Casimir inequalities for a spin-(½, 1, ½, 3/2, ½) Heisenberg strip with five sites, two triangles and one pendant spin per cell

Each cell n ∈ ℤ has spins aₙ, bₙ, cₙ, dₙ and fₙ of lengths ½, 1, ½, 3/2 and ½ (ħ = 1), and

H = Σₙ [aₙ·bₙ + aₙ·cₙ + fₙ·aₙ₊₁ + aₙ·dₙ + dₙ·aₙ₊₁ + cₙ·dₙ + dₙ·fₙ].

Bound the ground-state energy per cell, e, in exact rationals by adding angular momenta.

Bounds and percentage ranges are rounded outwards (lower ends down, upper ends up), but a fraction's decimal after ≈ is rounded to the nearest. The gap and percentages come from the printed bounds.

Averaged over n, let x = ⟨aₙ·bₙ⟩, y = ⟨aₙ·cₙ + fₙ·aₙ₊₁⟩/2, z = ⟨aₙ·dₙ + dₙ·aₙ₊₁⟩/2 and u = ⟨cₙ·dₙ + dₙ·fₙ⟩/2, so that e = x + 2y + 2z + 2u. A block here is two groups of spins, with one coupling inside each and one between them. The pairs in a group of total length A add up to [A(A + 1) − Σs(s + 1)]/2, and groups of lengths A ≥ B have a scalar product in [−B(A + 1), AB]. A block's lowest level, averaged over its images under the lattice's symmetries, is a linear inequality on the means, and a linear program combines these.

Single bonds give x ≥ −1, y ≥ −3/4, z ≥ −5/4 and u ≥ −5/4, so e ≥ −1 − 3/2 − 5/2 − 5/2 = −15/2 = −7.5.

Blocks of three spins:
- a₁·(b₁ + d₁) ≥ −½×(5/2 + 1), so x + z ≥ −7/4 (the last optimum had −9/4).
- With d₁ + a₂ of length 1 or 2, 4 f₁·(d₁ + a₂) + d₁·a₂ is at least −4 − 5/4 = −21/4 or −6 + 3/4 = −21/4, so 4y + z + 4u ≥ −21/4 (was −37/4).
- a₂·(d₁ + d₂) ≥ −½×(3 + 1), so z ≥ −1 (was −5/4).
Then e = (x + z) + (1/2)(4y + z + 4u) + (1/2)z ≥ −7/4 − 21/8 − 1/2 = −39/8 = −4.875. An optimal point is x = −3/4, y = 3/16, z = −1, u = −5/4.

Blocks of four spins:
- a₂·(d₁ + b₂ + d₂) ≥ −½×(4 + 1), so x + 2z ≥ −5/2 (was −11/4).
Then e = (1/2)(x + z) + (1/2)(x + 2z) + (1/2)(4y + z + 4u) ≥ −7/8 − 5/4 − 21/8 = −19/4 = −4.75. An optimal point is x = −1, y = 1/8, z = −3/4, u = −5/4. Such blocks of five or six gain nothing in x, y, z and u alone.

Bring in the uncoupled p = ⟨bₙ·cₙ + fₙ·bₙ₊₁⟩/2, q = ⟨bₙ·dₙ + dₙ·bₙ₊₁⟩/2, r = ⟨dₙ·cₙ₊₁ + fₙ·dₙ₊₁⟩/2 and t = ⟨dₙ·dₙ₊₁⟩, which must cancel in the end:
- With a₁ + c₁ of length 0 or 1, 2 (a₁ + c₁)·(b₁ + d₁) + 7 a₁·c₁ is at least 0 − 21/4 = −21/4 or −7 + 7/4 = −21/4, so 2x + 7y + 2z + 2u + 2p ≥ −21/4.
- With a₁ + b₁ + d₁ of length 0, 1, 2 or 3, 6 c₁·(a₁ + b₁ + d₁) + a₁·b₁ + a₁·d₁ + b₁·d₁ is at least 0 − 13/4 = −13/4, −6 − 9/4 = −33/4, −9 − 1/4 = −37/4 or −12 + 11/4 = −37/4, so x + 6y + z + 6u + 6p + q ≥ −37/4.
- With d₁ + f₁ + b₂ + d₂ of length ½, 3/2, 5/2, 7/2 or 9/2, 7 a₂·(d₁ + f₁ + b₂ + d₂) + d₁·f₁ + d₁·b₂ + d₁·d₂ + f₁·b₂ + f₁·d₂ + b₂·d₂ is at least −10, −12, −13, −13 or −12, so 7x + 7y + 14z + u + p + 2q + r + t ≥ −13.
- With c₁ + d₁ of length 1 or 2, −2 b₁·(c₁ + d₁) + c₁·d₁ is at least −2 − 5/4 = −13/4 or −4 + 3/4 = −13/4, so u − 2p − 2q ≥ −13/4.
- With d₁ + f₁ and b₂ + d₂ of lengths (1, ½), (1, 3/2), (1, 5/2), (2, ½), (2, 3/2) or (2, 5/2), −20 (d₁ + f₁)·(b₂ + d₂) + 25 d₁·f₁ + 8 b₂·d₂ is at least −245/4, −277/4, −277/4, −85/4, −197/4 or −277/4, so 25u − 20p − 12q − 20r − 20t ≥ −277/4.
Then e = (17/230)(2x + 7y + 2z + 2u + 2p) + (1/230)(x + 6y + z + 6u + 6p + q) + (39/322)(7x + 7y + 14z + u + p + 2q + r + t) + (7/46)(4y + z + 4u) + (1105/1288)u + (2/23)(u − 2p − 2q) + (39/6440)(25u − 20p − 12q − 20r − 20t) ≥ −357/920 − 37/920 − 507/322 − 147/184 − 5525/5152 − 13/46 − 10803/25760 = −421/92 ≈ −4.5761. An optimal point is x = −55/92, y = 15/92, z = −83/92, u = −5/4, p = −41/92, q = 133/92, r = −43/92, t = 179/92.

All two-group blocks of up to six among seven consecutive spins (ordered a₁, b₁, c₁, d₁, f₁, a₂, …), with 19 unknowns, give e ≥ −9/2 = −4.5 from 4 inequalities, a separate certificate that is not printed. The uncoupled p, q, r and t were picked with hindsight, by trying subsets of the means in this program's certificate.

From above, take products of blocks in which two groups at full length are coupled to their least total spin. The projection theorem gives the moments, and a bond between blocks has their product. Periods of 1 and 2 cells were searched.
- Single spins, repeated every cell: point a₁, c₁, f₁ up and b₁, d₁ down. Then x = −1/2, y = 1/4, z = −3/4 and u = −3/4, so e ≤ −3.
- Pairs, repeated every cell: couple d₁ with f₁ to total spin 1, pointing down, so that ⟨d₁·f₁⟩ = −5/4, ⟨dᶻ₁⟩ = −5/4 and ⟨fᶻ₁⟩ = 1/4; point a₁, c₁ up and b₁ down. Then x = −1/2, y = (1/8 + 1/4)/2 = 3/16, z = −5/8 and u = (−5/8 − 5/4)/2 = −15/16, so e ≤ −13/4 = −3.25.
- Up to five spins, repeated every cell: couple b₁ + d₁ (spin 5/2) with a₁ + c₁ + f₁ (spin 3/2) to total spin 1, pointing up, so that, for example, ⟨a₁·b₁⟩ = −7/10, ⟨a₁·d₁⟩ = −21/20, ⟨bᶻ₁⟩ = 7/10, ⟨dᶻ₁⟩ = 21/20 and ⟨aᶻ₁⟩ = −1/4. Then x = −7/10, y = (1/16 + 1/4)/2 = 5/32, z = (−21/80 − 21/20)/2 = −21/32 and u = −21/20, so e ≤ −19/5 = −3.8.

Numerically, locally translation-invariant density matrices on 9 spins certify e ≥ −4.317 (3 s for the best cluster tried), and a matrix-product state of bond dimension 32 certifies e ≤ −4.282 (0.8 s). The gap between the rational bounds −9/2 (from all two-group blocks) and −19/5 is 0.700, about 16% of |e| ≈ 4.282. By the numerical bounds, the rational lower bound's own error is 26 to 32% of that gap.

The matrix-product state has x = −0.722, y = 0.166, z = −0.728, u = −1.218, p = −0.276, q = 1.061, r = −0.273 and t = 1.079 (uncertified). Its excess over −421/92 is the sum of each inequality's slack times its multiplier:

inequality | slack | multiplier | product
2x + 7y + 2z + 2u + 2p ≥ −21/4 | 0.524 | 17/230 | 0.039
x + 6y + z + 6u + 6p + q ≥ −37/4 | 0.893 | 1/230 | 0.004
7x + 7y + 14z + u + p + 2q + r + t ≥ −13 | 0.350 | 39/322 | 0.042
4y + z + 4u ≥ −21/4 | 0.314 | 7/46 | 0.048
u ≥ −5/4 | 0.032 | 1105/1288 | 0.027
u − 2p − 2q ≥ −13/4 | 0.462 | 2/23 | 0.040
25u − 20p − 12q − 20r − 20t ≥ −277/4 | 15.468 | 39/6440 | 0.094

These products, from the rounded means, add up to 0.294.

With coupling J on the u bonds, e = x + 2y + 2z + 2Ju. Keep to coupled pairs. Other blocks then matter too:
- With f₁ + a₂ of length 0 or 1, 2 d₁·(f₁ + a₂) + 5 f₁·a₂ is at least 0 − 15/4 = −15/4 or −5 + 5/4 = −15/4, so 5y + 2z + 2u ≥ −15/4.
- a₂·(d₁ + f₁ + b₂ + c₂) ≥ −½×(7/2 + 1), so x + 2y + z ≥ −9/4.
- a₂·(d₁ + f₁ + b₂ + d₂) ≥ −½×(9/2 + 1), so x + y + 2z ≥ −11/4.
- a₂·(d₁ + f₁ + b₂ + c₂ + d₂) ≥ −½×(5 + 1), so x + 2y + 2z ≥ −3.

J | optimal x, y, z, u | e ≥
0 to 2/5 | −1, −1/4, −3/4, −1/2 | −3 − J
2/5 to 1 | −1, 0, −3/4, −9/8 | −5/2 − (9/4)J
1 to 4 | −1, 1/8, −3/4, −5/4 | −9/4 − (5/2)J